Casimir bounds for Cu₆Cr₂ as a polyhedron of 4 triangles and 4 quadrilaterals

Sites 1, 4 are Cr³⁺ (s = 3/2); sites 2, 3, 5, 6, 7, 8 are Cu²⁺ (s = 1/2). H = Σ J Sᵢ·Sⱼ over 14 bonds (model values, cm⁻¹):
J = 100 on 2–3, 6–8
J = 10 on 2–8, 3–6, 5–6, 5–8, 6–7, 7–8
J = −10 on 1–2, 1–6, 1–7, 3–4, 4–5, 4–8
Bound E₀, the lowest of its 1024 energies, by splitting H into solvable pieces.

Bounds are rounded outwards (lower ones down, upper ones up). Gaps, the slack and its shares come from the printed numbers.

If H is a sum of pieces, E₀ is at least the sum of their lowest eigenvalues. S(A) sums the spins on the sites A, so S(A)² = Σ s(s+1) + 2Σ Sᵢ·Sⱼ. Two such spins of sizes a and b, coupled to c (written a ⊗ b → c), have S(A)·S(B) = [c(c+1) − a(a+1) − b(b+1)]/2. Images are under (1 4)(2 3)(5 7)(6 8).

Minimizing each bond, E₀ ≥ −6×10×(1/2)×(3/2) − 2×100×(1/2)×(1/2 + 1) − 6×10×(1/2)×(1/2 + 1) = −240. That would need S₆·S(3,5,7,8) = −4×0.75 = −3, below its minimum −1.5.

A star is a site with some of its neighbours. A linear program shares the couplings among stars:
  10 S₆·S(3,5,7,8) ≥ −10×(1/2)×(2 + 1) = −15; likewise S₈·S(2,5,6,7)
  −10 S₁·S₂ ≥ −10×(3/2)×(1/2) = −7.5; likewise S₃·S₄
  −10 S₁·S₆ ≥ −10×(3/2)×(1/2) = −7.5; likewise S₄·S₈
  −10 S₁·S₇ ≥ −10×(3/2)×(1/2) = −7.5; likewise S₄·S₅
  100 S₂·S₃ ≥ −100×(1/2)×(1/2 + 1) = −75
  80 S₆·S₈ ≥ −80×(1/2)×(1/2 + 1) = −60
Pairs in several pieces get their full J: 80 + 2×10 = 100 on 6–8 (and pairs equivalent by symmetry). So E₀ ≥ −2×15 − 2×7.5 − 2×7.5 − 2×7.5 − 75 − 60 = −210. No weights do better: ⟨Sᵢ·Sⱼ⟩ = 0.75 on 1–2, 1–6, 1–7, 3–4, 4–5, 4–8; −0.75 on 2–3, 6–8; −0.25 on 2–8, 3–6, 5–6, 5–8, 6–7, 7–8 obeys all such inequalities at this energy. But it makes S(5,6,8)² = 2.25 + 2×(−2×0.25 − 0.75) = −0.25, below its minimum 0.75.

Adding triangles:
  10 S₂·S(3,8) ≥ −10×(1/2)×(1 + 1) = −10; likewise S₃·S(2,6)
  5 S(5,6,8)² ≥ 5×(1/2)×(3/2) = 3.75; likewise S(6,7,8)²
  −10 S₁·S₂ ≥ −10×(3/2)×(1/2) = −7.5; likewise S₃·S₄
  −10 S₁·S₆ ≥ −10×(3/2)×(1/2) = −7.5; likewise S₄·S₈
  −10 S₁·S₇ ≥ −10×(3/2)×(1/2) = −7.5; likewise S₄·S₅
  80 S₂·S₃ ≥ −80×(1/2)×(1/2 + 1) = −60
  80 S₆·S₈ ≥ −80×(1/2)×(1/2 + 1) = −60
Pairs in several pieces get their full J: 80 + 2×10 = 100 on 2–3, 6–8 (and pairs equivalent by symmetry). Subtract the squares' s(s+1) terms, 30×0.75 = 22.5. So E₀ ≥ −2×10 + 2×3.75 − 2×7.5 − 2×7.5 − 2×7.5 − 60 − 60 − 22.5 = −200. Bicliques such as S(1,8)·S(2,6,7) gain nothing.

Any state's mean energy bounds E₀ from above. A collinear state with 3, 4, 5, 8 down frustrates 5–8, 6–7 and gives −2×25 − 6×7.5 − 4×2.5 + 2×2.5 = −100. In a coupled state Sᵢ acts as gᵢS(A) (projection theorem), with g = 1 at first. Joining A to B adds the energy K times the product S(A)·S(B), where K = Σ J gᵢgⱼ over the bonds between them:
  Align S(1,7) to 2: g = 1/4 for s = 1/2 and 3/4 for s = 3/2, inner bonds −10×0.75 = −7.5.
  Align S(4,5) to 2: g = 1/4 for s = 1/2 and 3/4 for s = 3/2, inner bonds −10×0.75 = −7.5.
  S₂ with S₃, 1/2 ⊗ 1/2 → 0: product (0 − 0.75 − 0.75)/2 = −0.75, K = 100, energy −75.
  S₆ with S₈, 1/2 ⊗ 1/2 → 0: product (0 − 0.75 − 0.75)/2 = −0.75, K = 100, energy −75.
  S(1,7) with S(4,5), 2 ⊗ 2 → 0: product (0 − 6 − 6)/2 = −6, K = 0, energy 0.
So E₀ ≤ −2×7.5 − 2×75 = −165, with S = 0.

method | certified E₀ | relative gap to −172.3006
14 bonds | ≥ −240.00 | 39%
+ 76 stars | ≥ −210.00 | 22%
+ 4 triangles | ≥ −200.00 | 16%
+ 14 bicliques | ≥ −200.00 | 16%
+ mixtures of S(A)², S(B)², S(A)·S(B) (0.1 s) | ≥ −200.00 | 16%
SDP, ⟨O†O⟩ ≥ 0 for O linear in the spins (16 moments, <0.1 s) | ≥ −265.63 | 54%
SDP, O quadratic (152 moments, 0.1 s) | ≥ −172.3086 | 0.0046%
collinear | ≤ −100.00 | 42%
coupled | ≤ −165.00 | 4.2%
diagonalization (blocks ≤ 55, <0.1 s) | −172.3007 to −172.3006 | 0

Uncertified ⟨Sᵢ·Sⱼ⟩, averaged over images, in the ground state (coupled state in brackets): 0.32 (0.00) on 1–2, 0.32 (0.00) on 1–6, 0.75 (0.75) on 1–7, −0.72 (−0.75) on 2–3, −0.07 (0.00) on 2–8, −0.11 (0.00) on 5–6, 0.10 (0.00) on 5–8, −0.71 (−0.75) on 6–8. The last split's slack, −172.3006 + 200 = 27.6994, divides among its pieces by how far their means in that state (from unrounded correlations) exceed their minima:
piece | mean | minimum | share with images
−10 S₁·S₂ | −3.16 | −7.5 | 31%
−10 S₁·S₆ | −3.2 | −7.5 | 31%
10 S₂·S(3,8) | −7.85 | −10 | 16%
80 S₆·S₈ | −57.2 | −60 | 10%
80 S₂·S₃ | −57.3 | −60 | 10%
5 S(5,6,8)² | 4.05 | 3.75 | 2%
−10 S₁·S₇ | −7.49 | −7.5 | <0.5%

Diagonalization finds S = 0 for the ground state. It puts other total spins, led by 1, above −171.812, so at least 0.4886 cm⁻¹ higher.